Blume–Capel model on the half-garnet lattice, with J₁, J₂ and D

The infinite half-garnet lattice has sites (3,0,−2), (2,1,0), (−2,3,0), (0,2,1), (1,0,2), (0,−2,3), repeated with periods (4,4,4), (4,−4,4) and (−4,4,4), with metric R² = x² + y² + z². Each site has a spin S = 0 or ±1, and H = Σ J SᵢSⱼ + Σ D Sᵢ², counting each pair once, with couplings labelled by symmetry class.

class | R² | example | pairs per site
1 | 6 | (2,1,0) to (0,2,1) | 2
2 | 20 | (2,1,0) to (−2,3,0) | 2

Bound the ground-state energy per site, E₀, for (J₁, J₂, D) = (2, 1, 1), (−2, 1, 3) and (3, 1, −1).

With spatial averages Q = ⟨S²⟩ and C = ⟨SᵢSⱼ⟩, the energy per site is E = 2J₁C₁ + 2J₂C₂ + DQ. An inequality that holds in every state of a small cluster can be averaged over all the cluster's symmetry images. That makes it a linear constraint on these moments in any configuration, periodic or not. Below, a, b, c, … are the values on a cluster's sites, in order, and brackets give the classes of their pairs. Each step adds a constraint that the last optimum violates, and minimizes E again. The steps were picked from a wider search, with the final certificate known.

For (2, 1, 1), E = Q + 4C₁ + 2C₂. Term by term, E ≥ −6 at the moments (Q, C₁, C₂) = (0, −1, −1).
On the pair a (2,1,0), b (0,2,1) [in class 1], a² + b² + 2ab ≥ 0 in all 3² states, so L₁ = Q + C₁ ≥ 0. It was −1 at the last optimum; now linear programming gives E ≥ −5 at (1, −1, −1).
On the triangle a (2,1,0), b (−2,3,0), c (0,2,1) [ac, bc in class 1; ab in 2], ab + ac + bc ≥ −1 in all 3³ states, so L₂ = 1 + 2C₁ + C₂ ≥ 0. It was −2; now E ≥ −2 at (0, 0, −1).
On the sites of L₂, a² + b² + 2ab + ac + bc ≥ 0 in all 3³ states, so L₃ = Q + C₁ + C₂ ≥ 0. It was −1; now E ≥ −3/2 at (1/2, −1/2, 0).
On (2,1,0), (0,2,1), (1,0,2) [all pairs in class 1], a² + b² + c² + 2ab + 2ac + 2bc ≥ 0 in all 3³ states, so L₄ = Q + 2C₁ ≥ 0. It was −1/2; now E ≥ −4/3 at (2/3, −1/3, −1/3).
The certificate is E + 4/3 = (4/3)L₂ + (2/3)L₃ + (1/3)L₄, in which no term is negative. From above, a search of periodic cells suggests S = 0 where x − z ≡ 6, 14 mod 16; S = −1 for 2, 7, 13; otherwise S = +1 (12-site cell). Per cell SᵢSⱼ sums to −8 over 24 and −8 over 24 pairs, and the moments are (5/6, −1/3, −1/3), so −4/3 ≤ E₀ ≤ −7/6. The gap, (2/3)·(1/6) + (1/3)·(1/6) = 1/6, comes from L₃ = 1/6 and L₄ = 1/6. The search did not close it.
Relative to the ordering energy (a uniformly random configuration’s energy minus this one’s), 2/3 + 7/6 = 11/6, the gap went 264%, 209%, 45%, 18%, 9.1%, and dropping one constraint widens it to 45% (L₂), 45% (L₃) or 18% (L₄). The simpler choice of S = −1 where x − y + z ≡ 1 mod 4; otherwise S = +1 (6-site cell) has moments (1, 0, −1), so the certificate's nonzero term is L₄ = 1, and it lies (1/3)·1 = 1/3 above the lower bound.

For (−2, 1, 3), E = 3Q − 4C₁ + 2C₂. With L₁ to L₄, E ≥ −6 at (0, 1, −1).
On the sites of L₁, the integer N = a−b has ⟨N⟩ = 0 and ⟨N²⟩ = 2Q − 2C₁, so N(N−1) ≥ 0 gives L₅ = Q − C₁ ≥ 0. It was −1; now E ≥ −3 at (1, 1, −1).
On the sites of L₂, (2c−a−b)(2c−a−b−1) ≥ 0 gives L₆ = 3Q − 4C₁ + C₂ ≥ 0. It was −2; now E ≥ −1 at (5/7, 2/7, −1).
On (2,1,0), (−2,3,0) [in class 2], a² + b² + 2ab ≥ 0 in all 3² states, so L₇ = Q + C₂ ≥ 0. It was −2/7, but (1, 1/2, −1) still reaches −1.
On the sites of L₂, a² + b² + 2ab − ac − bc ≥ 0 in all 3³ states, so L₈ = Q − C₁ + C₂ ≥ 0. It was −1/2; now E ≥ −1/3 at (1, 2/3, −1/3).
On the sites of L₂, a² + b² + 2c² + 2ab − 3ac − 3bc ≥ 0 in all 3³ states, so L₉ = 2Q − 3C₁ + C₂ ≥ 0. It was −1/3; now E ≥ 0 at (0, 0, 0).
The certificate is E = L₈ + L₉. Take S = 0 everywhere. Per cell SᵢSⱼ sums to 0 over 12 and 0 over 12 pairs, which matches the optimum, so E₀ = 0.
Relative to the ordering energy, 2, the gap went 300%, 150%, 50%, 50%, 17%, 0, and dropping one constraint reopens it to 17% (L₈) or 17% (L₉). For general couplings the multipliers are 2J₁ − 2J₂ + 2D on L₅, 2J₁ + 2J₂ + D on L₈ and −2J₁ − D on L₉. Varying J₂ alone, the proof holds for 1/2 ≤ J₂ ≤ 1. Below 1/2 the structure is beaten by S = +1 everywhere, with moments (1, 1, 1).

For (3, 1, −1), E = −Q + 6C₁ + 2C₂. With L₁ to L₉, E ≥ −4 at (1, −1/2, 0).
On the sites of L₄, ab + ac + bc ≥ −1 in all 3³ states, so L₁₀ = 1 + 3C₁ ≥ 0. It was −1/2; now E ≥ −11/3 at (1, −1/3, −1/3).
The certificate is E + 11/3 = 2L₂ + (2/3)L₁₀ + (1 − Q). Take S = −1 where 2x + y + 2z ≡ 0, 3, 6, 7 mod 8; otherwise S = +1 (12-site cell). Per cell SᵢSⱼ sums to −8 over 24 and −8 over 24 pairs, which matches the optimum, so E₀ = −11/3.
Relative to the ordering energy, −2/3 + 11/3 = 3, the gap went 11%, 0, and dropping one constraint reopens it to 22% (L₂) or 11% (L₁₀). As C₂ = −1/3 + L₂ − (2/3)L₁₀, any configuration within ε of E₀ has −1/3 − ε ≤ C₂ ≤ −1/3 + (1/2)ε.

The searches whose results were kept took 0.04 s, with candidate clusters and inequalities already listed.